The anatomy of a DQG certificate for singlet isodiazene (H₂NN) with N1–N2 at 1.4 Å, (6e, 5o)

The model geometry, chosen for the singlet, is planar C2v, with these bond lengths in Å: N1–N2 1.20; N1–H1, N1–H2 1.05. Angle: H1–N1–H2 111°. From there N1–N2 is set to 1.4 Å, the pieces moving rigidly. H is the Coulomb Hamiltonian of 6 electrons in the 5 natural orbitals of a ¹A₁ CASSCF/STO-3G solution, with 5 inner orbitals (3 a₁, 1 b₁, 1 b₂) kept full. This finite model is defined by its integrals in double precision, and its lower bounds say nothing about the continuum.

Orbitals (C2v labels; main atomic weights):
1 (a₁): σ(N1–N2); N2 2s 58%, N1 2p 31%
2 (a₁): mixed; N2 2p 46%, N2 2s 32%
3 (b₂): N2 2p
4 (b₁): π*(N1–N2); N2 2p 86%, N1 2p 14%
5 (a₁): σ*(N1–N2); N2 2p 49%, N1 2p 26%

The determinant Φ with occupations |22200⟩ lies at −108.5178 hartree. E is H's lowest singlet eigenvalue, in millihartree (mEh) from there, and −E will be called the correlation energy. Which spin and symmetry blocks of the D, Q and G conditions carry the lower bound, and which squares hold its slack?

Energy bounds are rounded outwards (lower ones down, upper ones up). The gaps and percentages that follow come from the printed numbers, except the channels' shares in Φ and Ψ, which are rounded to add up to 100%.

⟨H⟩ is linear in the one- and two-electron density matrices (the moments), so its minimum under conditions that every state obeys is a lower bound, here certified in interval arithmetic. The minimizing moments are called the optimum. With annihilators a, occupations n = a†a and their total N, ⟨B†B⟩ ≥ 0 for any linear combination B of monomials aa (D), a†a† (Q) or a†a (G). For aaa (T1) or a†aa (T2), the three-electron terms cancel in ⟨B†B + BB†⟩ ≥ 0. T2′ is ⟨B†B + CC†⟩ ≥ 0, where C is of type a†aa and B adds single annihilators to it. The moments are spin-invariant, and obey the sum rules ⟨X(N − 6)⟩ = ⟨XS_z⟩ = 0 for X = 1 or a†a. So the 6 electrons form 6 singlet and 9 triplet pairs, and the 4 holes 3 and 3. The singlet operators are P(p,q) = (a_p↑a_q↓ + a_q↑a_p↓)/√2, P(p,p) = a_p↑a_p↓ and C(p,q) = (a†_p↑a_q↑ + a†_p↓a_q↓)/√2, and the triplets are represented by R(p,q) = a_p↑a_q↑ and M(p,q) = a†_p↑a_q↓. Each condition thus splits into a singlet and a triplet channel, which are matrices with a row for each operator.

Full CI (19 ¹A₁ functions) gives a state Ψ with the leading weights |22200⟩ 0.954, |22020⟩ 0.026, |20202⟩ 0.0063, |20220⟩ 0.0043, |11220⟩ 0.0033, |11202⟩ 0.0022 and occupations 1.987, 1.973, 1.947, 0.070, 0.023. Ψ proves E ≤ −37.5377 and is numerically exact, so a lower bound's gap to that is its own slack. DQG gives E ≥ −38.976 in 0.03 s, a gap of 1.4383 mEh, or 3.8% of the correlation energy.

The multipliers found write H − L = Σ w B†B, with L the bound and w ≥ 0 in mEh, up to the sum rules and the spin average. So in Φ the squares add up to −L = 38.976 mEh. These are the largest, with the leading terms of each normalized B (all such details are uncertified).
block | terms of B that annihilate Φ | its other terms | w | ⟨B†B⟩ in Φ | product
Q singlet A₁ | 0.64 P†(1,2) + 0.57 P†(1,1) + 0.44 P†(2,2) + … | 0.12 P†(4,4) + 0.04 P†(5,5) | 1045 | 0.016 | 16.7
D singlet A₁ | 0.99 P(5,5) + … | 0.08 P(2,2) + 0.06 P(1,1) − 0.05 P(1,2) + 0.03 P(3,3) | 794 | 0.013 | 10.3
G singlet A₁ | 0.69 C(2,5) − 0.68 C(1,5) + 0.14 C(1,2) + … | 0.08 C(5,2) + 0.07 C(3,3) − 0.06 C(5,1) − 0.04 C(1,1) − 0.02 C(2,2) | 593 | 0.0098 | 5.81
Q singlet A₁ | 0.61 P†(1,2) − 0.54 P†(1,1) − 0.35 P†(1,5) + … | −0.09 P†(5,5) − 0.02 P†(4,4) | 384 | 0.0077 | 2.96
That is 92% of the sum.

In Ψ they add up to the gap, and the bound would be exact if every B annihilated Ψ. These are the largest there.
block | terms of B that annihilate Φ | its other terms | w | ⟨B†B⟩ in Ψ | product
G singlet A₁ | 0.69 C(2,5) − 0.68 C(1,5) + 0.14 C(1,2) + … | 0.08 C(5,2) + 0.07 C(3,3) − 0.06 C(5,1) − 0.04 C(1,1) − 0.02 C(2,2) | 593 | 0.00049 | 0.291
G triplet B₁ | 0.73 M(1,4) + 0.52 M(2,4) + 0.44 M(4,5) + … | −0.06 M(4,2) − 0.06 M(4,1) | 114 | 0.0017 | 0.194
G singlet A₁ | 0.72 C(1,2) + 0.41 C(1,5) − 0.41 C(5,5) + … | 0.21 C(3,3) − 0.11 C(1,1) − 0.10 C(2,2) + … | 139 | 0.0014 | 0.195
D singlet A₁ | 0.99 P(5,5) + … | 0.08 P(2,2) + 0.06 P(1,1) − 0.05 P(1,2) + 0.03 P(3,3) | 794 | 0.00016 | 0.127
That is 56% of the sum.

Each channel's share of those two sums, over all its squares before rounding, and the bound without it:
channel | rows | in Φ | in Ψ | E ≥ without it | factor on the gap
D singlet | 15 | 26% | 10% | −43.23 | ×3.96
D triplet | 10 | < 1% | < 1% | −38.976 | ×1.00
Q singlet | 15 | 55% | 18% | −62.8 | ×17.6
Q triplet | 10 | < 1% | 11% | −39.138 | ×1.11
G singlet | 25 | 15% | 34% | −42.82 | ×3.67
G triplet | 25 | 4% | 27% | −44.81 | ×5.06

Without the Q singlet, the optimum violates Q, for example on orbitals 2 [mixed], 3 [N2 2p] and 4 [π*(N1–N2)]. Take B₁ = a†₄↑a†₄↓, B₂ = a†₃↑a†₃↓ and B₃ = a†₂↑a†₂↓.
rounded mean of | Ψ | optimum
B₁†B₁ = (1−n₄↑)(1−n₄↓) = 1 − n₄↑ − n₄↓ + n₄↑n₄↓ | 0.965 | 0.841
B₂†B₂ = (1−n₃↑)(1−n₃↓) = 1 − n₃↑ − n₃↓ + n₃↑n₃↓ | 0.026 | 0.131
B₃†B₃ = (1−n₂↑)(1−n₂↓) = 1 − n₂↑ − n₂↓ + n₂↑n₂↓ | 0.011 | 0.017
B₁†B₂ = a₄↓a₄↑a†₃↑a†₃↓ = a†₃↑a†₃↓a₄↓a₄↑ | −0.158 | −0.319
B₁†B₃ = a₄↓a₄↑a†₂↑a†₂↓ = a†₂↑a†₂↓a₄↓a₄↑ | −0.065 | −0.135
B₂†B₃ = a₃↓a₃↑a†₂↑a†₂↓ = a†₂↑a†₂↓a₃↓a₃↑ | 0.012 | −0.048
For B = B₁ + 2B₂ + 2B₃, the last column gives ⟨B†B⟩ = 0.841 + 4×0.131 + 4×0.017 − 4×0.319 − 4×0.135 − 8×0.048 = −0.767, against 0.317 in Ψ.

Without the G triplet, the optimum violates G, for example on orbital 4 [π*(N1–N2)]. For B = a†₄↑a₄↓, B†B = (1−n₄↑)n₄↓ = n₄↓ − n₄↑n₄↓ has the rounded mean 0.000 in Ψ, but −0.006 in that optimum.

Without the D singlet, the optimum violates D, for example on orbitals 3 [N2 2p], 4 [π*(N1–N2)] and 5 [σ*(N1–N2)]. Take B₁ = a₃↓a₃↑, B₂ = a₄↓a₄↑ and B₃ = a₅↓a₅↑.
rounded mean of | Ψ | optimum
B₁†B₁ = n₃↑n₃↓ | 0.974 | 0.962
B₂†B₂ = n₄↑n₄↓ | 0.035 | 0.049
B₃†B₃ = n₅↑n₅↓ | 0.011 | 0.012
B₁†B₂ = a†₃↑a†₃↓a₄↓a₄↑ | −0.158 | −0.170
B₁†B₃ = a†₃↑a†₃↓a₅↓a₅↑ | −0.022 | −0.086
B₂†B₃ = a†₄↑a†₄↓a₅↓a₅↑ | 0.008 | −0.010
For B = B₁ + 3B₂ + 4B₃, the last column gives ⟨B†B⟩ = 0.962 + 9×0.049 + 16×0.012 − 6×0.170 − 8×0.086 − 24×0.010 = −0.353, against 0.533 in Ψ.

Without the G singlet, the optimum violates G, for example on orbitals 2 [mixed], 4 [π*(N1–N2)] and 5 [σ*(N1–N2)]. Take B₁ = a†₅↓a₂↓, B₂ = n₄↓ and B₃ = a†₂↑a₅↑.
rounded mean of | Ψ | optimum
B₁†B₁ = n₂↓(1−n₅↓) = n₂↓ − n₂↓n₅↓ | 0.9827 | 0.9800
B₂†B₂ = n₄↓ | 0.0351 | 0.0716
B₃†B₃ = (1−n₂↑)n₅↑ = n₅↑ − n₂↑n₅↑ | 0.0078 | 0.0098
B₁†B₂ = n₄↓a†₂↓a₅↓ | 0.0012 | 0.0198
B₁†B₃ = a†₂↓a₅↓a†₂↑a₅↑ = a†₂↑a†₂↓a₅↓a₅↑ | −0.0803 | −0.0872
B₂†B₃ = n₄↓a†₂↑a₅↑ | 0.0012 | 0.0206
For B = B₁ − 2B₂ + 8B₃, the last column gives ⟨B†B⟩ = 0.9800 + 4×0.0716 + 64×0.0098 − 4×0.0198 − 16×0.0872 − 32×0.0206 = −0.2400, against 0.2943 in Ψ.

Without the Q triplet, the optimum violates Q, for example on orbitals 1 [σ(N1–N2)], 2 [mixed] and 3 [N2 2p]. Take B₁ = a†₁↑a†₃↑ and B₂ = a†₂↑a†₃↑.
rounded mean of | Ψ | optimum
B₁†B₁ = (1−n₁↑)(1−n₃↑) = 1 − n₁↑ − n₃↑ + n₁↑n₃↑ | 0.0001 | 0.0025
B₂†B₂ = (1−n₂↑)(1−n₃↑) = 1 − n₂↑ − n₃↑ + n₂↑n₃↑ | 0.0003 | 0.0008
B₁†B₂ = −(1 − n₃↑)a†₂↑a₁↑ | −0.0001 | −0.0019
In the last column the cross term's size exceeds the Cauchy–Schwarz limit √(0.0025×0.0008) = 0.0014. For B = B₁ + 2B₂, ⟨B†B⟩ = 0.0025 + 4×0.0008 − 4×0.0019 = −0.0019, against 0.0009 in Ψ.

Dropping a single symmetry block of G gives these lower bounds, and factors on the gap.
symmetry | rows | singlet | triplet
A₁ | 11 | −42.69 (×3.58) | −44.78 (×5.04)
A₂ | 2 | −38.976 (×1.00) | −38.976 (×1.00)
B₁ | 6 | −38.976 (×1.00) | −39.004 (×1.02)
B₂ | 6 | −38.977 (×1.00) | −38.976 (×1.00)

Adding three-index channels to DQG, one at a time:
added | rows | E ≥ | gap closed | seconds
T1 doublet | 40 | −38.129 | 59% | 0.04
T1 quartet | 10 | −38.976 | 0% | 0.03
T2′ doublet | 130 | −37.5504 | 99.1% | 0.08
T2′ quartet | 50 | −37.751 | 85% | 0.04
all four | 230 | −37.5484 | 99.3% | 0.1